Weighted clusters for the transverse-field Ising ferromagnet on the pendant-spin rutile net, J = (−1, −1, −1, −1), h = 3

Spins 1/2 with Pauli matrices X, Y, Z sit on the infinite rutile net with one extra site hanging from every site. Its 3D cell has twelve sites (A1, A2, B1 to B4, C1, C2, D1 to D4), and B1(1,−1,0) is B1 shifted by (1,−1,0) cells. Each cell's 18 bonds form four symmetry classes:
class 1, J₁ = −1: A1–B3, A1–B4, A2–B1(1,−1,0), A2–B2 (making three-site paths)
class 2, J₂ = −1: A1–B1, A1–B1(0,0,−1), A1–B2, A1–B2(0,0,−1), A2–B3(0,−1,0), A2–B3(0,−1,1), A2–B4(1,0,0), A2–B4(1,0,1) (making one-dimensional strands)
class 3, J₃ = −1: A1–C1, A2–C2 (to the pendant sites, making dimers)
class 4, J₄ = −1: B1–D1, B2–D2, B3–D3, B4–D4 (to the pendant sites, making dimers)
H = Σ J ZᵢZⱼ − h Σ Xᵢ counts each bond once, with h = 3. Bound the ground-state energy per site, e.

Bounds are rounded outwards (lower ones down, upper ones up), and a tiny safety margin can shift even round values. Unless stated otherwise, gaps and percentages come from the printed numbers.

Let z₁, z₂, z₃, z₄ be the means of ⟨ZZ⟩ over each class and x(A), x(B), x(C), x(D) those of ⟨X⟩ over each letter's sites. Then e = −(1/3)z₁ − (2/3)z₂ − (1/6)z₃ − (1/3)z₄ − 0.5 x(A) − x(B) − 0.5 x(C) − x(D). A site's X term anticommutes with its half of its bonds, of norm 3.5 at an A site, 2 at a B site, 0.5 at a C site and 0.5 at a D site. Their squares add, so e ≥ −(1/6)√(3² + 3.5²) − (1/3)√(3² + 2²) − (1/6)√(3² + 0.5²) − (1/3)√(3² + 0.5²) ≥ −3.4909.

Any state bounds e from above. These repeat a unit along the given cell vectors, perhaps with commuting or disjoint gates on top, so that interval arithmetic can evaluate them on the infinite lattice.
optimized unit | repeated by | e ≤
twelve unentangled spins | (1,0,0) (0,1,0) (0,0,1) | −3.1209
twelve spins with 18 commuting gates exp(−iθSᶻSᶻ), one a bond, in local axes | (1,0,0) (0,1,0) (0,0,1) | −3.1532
two 12-site clusters | (1,0,0) (0,1,1) (0,1,−1) | −3.1458
one 16-site and one 8-site cluster joined by three 4-site gates | (1,0,0) (0,1,0) (0,0,2) | −3.1539

For Anderson's cluster bound, spread one cell's total couplings, −4 for z₁, −8 for z₂, −2 for z₃, −4 for z₄, −6 for x(A), −12 for x(B), −6 for x(C) and −12 for x(D), over the matching terms in a cluster, to make an operator W. Averaged over its symmetry copies, ⟨W⟩ = 12e in the ground state, so e ≥ λ/12 for its lowest eigenvalue λ. The weights can be tuned, and other terms added with weights that cancel over equivalent places, since neither changes that average. These are five of 38 clusters tried with tuned weights, each the best trade-off of bound and simplicity in its size range, except III, picked as a weaker contrast:
I, B1 with its four neighbours and three further sites: B1, A2(−1,1,0), D1, A1, A1(0,0,1), B2, C2(−1,1,0), B2(−1,1,0)
II, a class-2 bond with eight of its nine neighbours: A1, B1, B2, A1(0,0,1), C1, D1, B1(0,0,−1), A2(−1,1,0), B3, B4
III, A1 with its seven neighbours and two further sites: A1, C1, B3, B4, D3, D4, B1, B2, B1(0,0,−1), B2(0,0,−1)
IV, a class-1 bond with its nine neighbours: A1, B3, C1, D3, B4, A2(0,1,0), A2(0,1,−1), B1, B2, B1(0,0,−1), B2(0,0,−1)
V, a class-2 square with ten of its 14 neighbours: A1, B1, A1(0,0,1), B2, D1, D2, C1, C1(0,0,1), A2, A2(−1,1,0), B3, B4, B3(0,0,1), B4(0,0,1)

The table has certified lower bounds on e, with the number of free weights in brackets. The gap is from a row's best bound to the best trial state's energy, relative to that energy's magnitude, 3.1539.
cluster | sites | bonds by class | equal weights | tuned weights | added pair terms | added three-site terms | gap | seconds
I | 8 | 2+4+1+1 | −3.2591 | −3.2120 (5) | −3.2114 (12) | −3.2113 (30) | 1.8% | 0.4
II | 10 | 3+5+1+1 | −3.2730 | −3.1957 (10) | −3.1895 (41) | −3.1894 (180) | 1.1% | 22
III | 10 | 2+4+1+2 | −3.2176 | −3.2167 (1) | none free | none free | 2.0% | 0.3
IV | 11 | 2+6+1+1 | −3.2929 | −3.1911 (5) | −3.1871 (15) | −3.1868 (57) | 1.0% | 3
V | 14 | 6+4+2+2 | −3.3559 | −3.1875 (3) | −3.1870 (5) | not run | 1.0% | 19
On IV, tuned weights close 73% of the gap from −3.2929, added pair terms 2.9% and added three-site terms 0.22%.

Number the sites of IV from 1 to 11. Each row's terms share its weight evenly.
for | terms | equal weight | mean in a ground state of that W | tuned weight
z₁ | 1–2 | −2 | 0.641 | −3.2
z₁ | 1–5 | −2 | 0.578 | −0.8
z₂ | 1–8, 1–9, 1–10, 1–11 | −16/3 | 0.441 | −4.2
z₂ | 2–6, 2–7 | −8/3 | 0.403 | −3.8
z₃ | 1–3 | −2 | 0.282 | −2
z₄ | 2–4 | −4 | 0.289 | −4
x(A) | 1 | −2 | 0.509 | −4.9
x(A) | 6, 7 | −4 | 0.907 | −1.1
x(B) | 2 | −2 | 0.657 | −8.4
x(B) | 5 | −2 | 0.804 | −0.5
x(B) | 8, 9, 10, 11 | −8 | 0.891 | −3.1
x(C) | 3 | −6 | 0.958 | −6
x(D) | 4 | −12 | 0.957 | −12
Equal weights let x(B) be 0.657 on site 2 but 0.891 on the equivalent site 8. Tuning gives these two terms the weights −8.4 and −0.78, and both means become 0.844 in a mixture of the tuned W's lowest states. With these rounded weights, interval Cholesky factorization proves W ≥ −38.2929, so e ≥ −3.1911.

That optimum still tells apart operators that the lattice makes equivalent. Added terms equalize the sets (a) and (b) in turn, each the best of up to four tried, using two of the ten further free weights.
set | added terms | mean just before its turn | weight
(a) | Z₂Z₈, Z₂Z₉, Z₂Z₁₀, Z₂Z₁₁ | 0.266 | −0.54
(a) | Z₅Z₈, Z₅Z₉, Z₅Z₁₀, Z₅Z₁₁ | 0.339 | 0.54
(b) | Y₁Y₈, Y₁Y₉, Y₁Y₁₀, Y₁Y₁₁ | −0.117 | 1.27
(b) | Y₂Y₆, Y₂Y₇ | −0.135 | −1.27
The 13 earlier weights are now −3.15, −0.85, −2.04, −5.96, −2, −4, −3.76, −2.24, −10.95, 0, −1.05, −6, −12. With this rounding, W ≥ −38.2483, so e ≥ −3.1874, a gain of 0.0037. With unrounded weights, the two steps bring 73% and 27% of the gain. The table's −3.1871 comes from a separate certificate, with all 15 free weights tuned to seven decimals.

The best lower bound is the table's entry for IV with added three-site terms, whose certificate isn't printed. So −3.1868 ≤ e ≤ −3.1539, which is 0.0330 to 0.0659 below the unentangled state's −3.1209. Quantum Monte Carlo on 1152 sites at temperature 1/10 gives an uncertified −3.1572 ± 0.0006, 90% of the way from the lower bound to the upper.
uncertified mean | optimum of cluster IV | best trial state | difference × coefficient in e
z₁ | 0.3925 | 0.4491 | −0.0189
z₂ | 0.4076 | 0.4615 | −0.0359
z₃ | 0.2326 | 0.2307 | 0.0003
z₄ | 0.2021 | 0.2042 | −0.0007
x(A) | 0.7443 | 0.6645 | 0.0399
x(B) | 0.8439 | 0.7981 | 0.0458
x(C) | 0.9708 | 0.9686 | 0.0011
x(D) | 0.9766 | 0.9754 | 0.0012
The last column adds up to 0.0328, which differs from cluster IV's gap of 0.0329 owing to rounding.

Retuning cluster IV, without added terms, at other values of h gives these bounds, beside some of its uncertified means:
h | e ≥ | x(A) | x(B) | x(C) | x(D)
0 | −1.5001 | 0.00 | 0.00 | 0.00 | 0.00
1 | −1.7666 | 0.16 | 0.28 | 0.71 | 0.72
2 | −2.3760 | 0.41 | 0.58 | 0.91 | 0.92
4 | −4.1227 | 0.90 | 0.94 | 0.99 | 0.99
5 | −5.0912 | 0.95 | 0.97 | 0.99 | 0.99
7 | −7.0608 | 0.98 | 0.99 | 1.00 | 1.00
Used as a trial state at another h, the original ground state has energy e + (−(1/6)x(A) − (1/3)x(B) − (1/6)x(C) − (1/3)x(D))(h − 3), which can't be below that row's bound. Since e ≤ −3.1539, h = 5 gives (1/6)x(A) + (1/3)x(B) + (1/6)x(C) + (1/3)x(D) ≤ (−5.0912 + 3.1539)/(−2) ≤ 0.969 and h = 2 gives (1/6)x(A) + (1/3)x(B) + (1/6)x(C) + (1/3)x(D) ≥ (−2.3760 + 3.1539)/1 ≥ 0.777.